Ising square-lattice fragment of six spins with a staggered mode

With Pauli matrices X, Y, Z, and no cut-off on the quanta, whose energy is the unit,
H = h + a†a + gV(a + a†), g = 0.4,
h = X₁ + X₂ + X₃ + X₄ + X₅ + X₆ − 0.25(Z₁Z₂ + Z₂Z₃ + Z₂Z₅ + Z₃Z₄ + Z₄Z₅ + Z₅Z₆),
V = Z₁ − Z₂ + Z₃ − Z₄ + Z₅ − Z₆.
Enclose the lowest energy E.

Bounds are rounded outwards (lower ones down, upper ones up). Gaps come from the printed numbers.

h has the lowest level −6.096. With |A|² = A†A, dropping |a + gV|² leaves h − 0.16V² ≥ −7.320, where
V² = 6 − 2(Z₁Z₂ − Z₁Z₃ + Z₁Z₄ − Z₁Z₅ + Z₁Z₆ + Z₂Z₃ − Z₂Z₄ + Z₂Z₅ − Z₂Z₆ + Z₃Z₄ − Z₃Z₅ + Z₃Z₆ + Z₄Z₅ − Z₄Z₆ + Z₅Z₆).
The bound ignores the commutators
C = [h, V] = −2i(Y₁ − Y₂ + Y₃ − Y₄ + Y₅ − Y₆),
D = [V, C] = −4(X₁ + X₂ + X₃ + X₄ + X₅ + X₆),
C†C = 24 − 8(Y₁Y₂ − Y₁Y₃ + Y₁Y₄ − Y₁Y₅ + Y₁Y₆ + Y₂Y₃ − Y₂Y₄ + Y₂Y₅ − Y₂Y₆ + Y₃Y₄ − Y₃Y₅ + Y₃Y₆ + Y₄Y₅ − Y₄Y₆ + Y₅Y₆).

Eigenstates have ⟨[H, Va]⟩ = ⟨(C − V)a − gV²⟩ = 0. Adding cg times this and its adjoint turns the square into |a + g(1 − c)V − gcC|², and leaves h − g²[(1 + c²)V² − c(1 − c)D + c²C†C]. Its lowest level, a lower bound on E for any c, is at least −7.045 at c = 0.1, −6.965 at 0.15, −6.925 at 0.2, −6.926 at 0.25 and −6.977 at 0.3 (near the best of eleven values tried, 20 ms in all). For c = 0.2 the operator is
h − 0.1664V² + 0.0256D − 0.0064C†C = −1.152 + 0.8976(X₁ + X₂ + X₃ + X₄ + X₅ + X₆) + 0.0512(Y₁Y₂ − Y₁Y₃ + Y₁Y₄ − Y₁Y₅ + Y₁Y₆ + Y₂Y₃ − Y₂Y₄ + Y₂Y₅ − Y₂Y₆ + Y₃Y₄ − Y₃Y₅ + Y₃Y₆ + Y₄Y₅ − Y₄Y₆ + Y₅Y₆) + 0.0828(Z₁Z₂ + Z₂Z₃ + Z₂Z₅ + Z₃Z₄ + Z₄Z₅ + Z₅Z₆) − 0.3328(Z₁Z₃ − Z₁Z₄ + Z₁Z₅ − Z₁Z₆ + Z₂Z₄ + Z₂Z₆ + Z₃Z₅ − Z₃Z₆ + Z₄Z₆).

The adiabatic bound works with the coordinate q = (a + a†)/2 instead. The zero-point energy of an oscillator of frequency κ gives a†a ≥ (1 − κ²)q² − (1 − κ)/2, and what is left can be minimized at each q. The lowest level of h + 0.8qV is concave in q, so it lies above its chords, and its slope is at most 4.8 in size. At q = 0, ±0.4, …, ±2.8 it is at least −6.096, −6.295, −6.875, −7.789, −8.973, −10.362, −11.896, −13.531. With κ = 0.1 the worst piece is −3.417 − 3.4725q + 0.99q² − 0.45, at q ≈ 1.754, so E ≥ −6.913. A finer and wider grid gives −6.894 at κ = 0.1, and a coherent state at q = 1.7 gives E ≤ −6.413.

Ritz gives −6.321 with 1 quantum, −6.417 with 2, −6.528 with 4, −6.614 with 8 and −6.6249982 with 16. From below, E ≥ x if every 64×64 pivot Fₙ = h + n − x − (n + 1)g²VFₙ₊₁⁻¹V is positive, where a completed square shows Fₙ ≥ n/2 for large n. With that and Ritz at 33 quanta, E is in [−6.6250012, −6.6250011] (0.1 s). Relative to the shift from h's level (≈ 0.529) the gaps are 131% (square), 57% (commutator) and 51% (adiabatic).

uncertified means | h | V² | D | C†C
lowest level at c = 0 | −5.18 | 13.37 | 21.85 | 9.81
at c = 0.2 | −4.77 | 15.78 | 20.70 | 8.91
Ritz state, with ⟨a†a⟩ ≈ 1.7 | −4.50 | 14.98 | 19.43 | 26.17

As g varies, with the lower bounds on the left:
g | square | commutator (c) | adiabatic (κ) | E | coherent state
0.1 | −6.145 | −6.120 (0.2) | −6.116 (0.96) | [−6.110, −6.109] | −6.095
0.2 | −6.303 | −6.201 (0.2) | −6.186 (0.82) | [−6.157, −6.156] | −6.095
0.3 | −6.625 | −6.377 (0.25) | −6.323 (0.55) | [−6.261, −6.260] | −6.095
0.4 | −7.320 | −6.925 (0.2) | −6.894 (0.1) | [−6.626, −6.625] | −6.413
0.6 | −12.453 | −12.367 (0.05) | −12.748 (0) | [−12.267, −12.266] | −12.246
0.8 | −22.051 | −22.011 (0.03) | −22.459 (0) | [−21.964, −21.963] | −21.958